Euler–Rayleigh sums for a finite-range well in four dimensions

(a) A particle in four dimensions has H = p² − λv, with ħ = 1, v = 1 − r⁴ for r < 1 and v = 0 beyond. Enclose the coupling λ₁ above which it has a negative level with angular momentum ℓ = 1. Also bound the next such coupling λ₂ with the same symmetry.
(b) As in (a), with ℓ = 3.

Bounds are rounded outwards (lower ones down, upper ones up). Gaps and percentages come from the rounded numbers as printed.

(a) Writing ψ = rYf(r), with Y a spherical harmonic, makes f a radial function in 6 dimensions, with ∇²f = f″ + 5f′/r and weight r⁵. At zero energy f ∝ 1/r⁴ outside, so f′(1) = −4f(1). The regular solution of −∇²f = λvf is Σ(−λ)ᵏfₖ, with f₀ = 1, and each rⁿ in vfₖ puts rⁿ⁺²/((n + 2)(n + 6)) into fₖ₊₁. With cₖ = fₖ(1) + fₖ′(1)/4, Σ(−λ)ᵏcₖ is entire of order ½ and equals Π(1 − λ/λⱼ). Newton's identities give sₖ = Σλⱼ⁻ᵏ, and sₖ^(−1/k) < λ₁ < sₖ₋₁/sₖ.

Order 1:
  f₁ = r²/12 − r⁶/60
  c₁ = 1/8 − 1/24 = 1/12
  s₁ = c₁ = 1/12
so λ₁ ≥ 12.

Order 2:
  f₂ = r⁴/384 − r⁸/960 + r¹²/11520
  c₂ = 1/192 − 1/320 + 1/2880 = 7/2880
  s₂ = c₁s₁ − 2c₂ = 1/144 − 7/1440 = 1/480
so λ₁ ≥ 21.9 and λ₁ ≤ 40.

Order 3:
  f₃ = r⁶/23040 − r¹⁰/38400 + 13r¹⁴/2903040 − r¹⁸/4561920
  c₃ = 1/9216 − 7/76800 + 13/645120 − 1/829440 = 527/14515200
  s₃ = c₁s₂ − c₂s₁ + 3c₃ = 1/5760 − 7/34560 + 527/4838400 = 43/537600
so λ₁ ≥ 23.2 and λ₁ ≤ 26.05.

So 23.20 ≤ λ₁ ≤ 26.05, a gap of 12% of λ₁ itself. Numerically (uncertified) λ₁ ≈ 23.522. On the same scale the lower bounds 12.00, 21.90 and 23.20 miss it by 49%, 6.9% and 1.4%, and the upper bounds 40.00 and 26.05 by 70% and 11%.

Removing the first term from s₂, which works best, gives λ₂ ≥ (1/480 − 1/26.05²)^(−1/2) ≥ 40.4, against about 71.6 (uncertified).

(b) Writing ψ = r³Yf(r), with Y a spherical harmonic, makes f a radial function in 10 dimensions, with ∇²f = f″ + 9f′/r and weight r⁹. At zero energy f ∝ 1/r⁸ outside, so f′(1) = −8f(1). The regular solution of −∇²f = λvf is Σ(−λ)ᵏfₖ, with f₀ = 1, and each rⁿ in vfₖ puts rⁿ⁺²/((n + 2)(n + 10)) into fₖ₊₁. With cₖ = fₖ(1) + fₖ′(1)/8, Σ(−λ)ᵏcₖ is entire of order ½ and equals Π(1 − λ/λⱼ).

Order 1:
  f₁ = r²/20 − r⁶/84
  c₁ = 1/16 − 1/48 = 1/24
  s₁ = c₁ = 1/24
so λ₁ ≥ 24.

Order 2:
  f₂ = r⁴/960 − 13r⁸/26880 + r¹²/20160
  c₂ = 1/640 − 13/13440 + 1/8064 = 29/40320
  s₂ = c₁s₁ − 2c₂ = 1/576 − 29/20160 = 1/3360
so λ₁ ≥ 57 and λ₁ ≤ 140.

Order 3:
  f₃ = r⁶/80640 − 41r¹⁰/4838400 + 43r¹⁴/24837120 − r¹⁸/9434880
  c₃ = 1/46080 − 41/2150400 + 43/9031680 − 1/2903040 = 1433/203212800
  s₃ = c₁s₂ − c₂s₁ + 3c₃ = 1/80640 − 29/967680 + 1433/67737600 = 9/2508800
so λ₁ ≥ 65.3 and λ₁ ≤ 83.

So 65.3 ≤ λ₁ ≤ 83.0, a gap of 26% of λ₁ itself. Numerically (uncertified) λ₁ ≈ 68.28. On the same scale the lower bounds 24.0, 57.0 and 65.3 miss it by 65%, 17% and 4.4%, and the upper bounds 140.0 and 83.0 by 105% and 22%.

Removing the first term from s₃, which works best, gives λ₂ ≥ (9/2508800 − 1/83³)^(−1/3) ≥ 81.6, against about 142.8 (uncertified).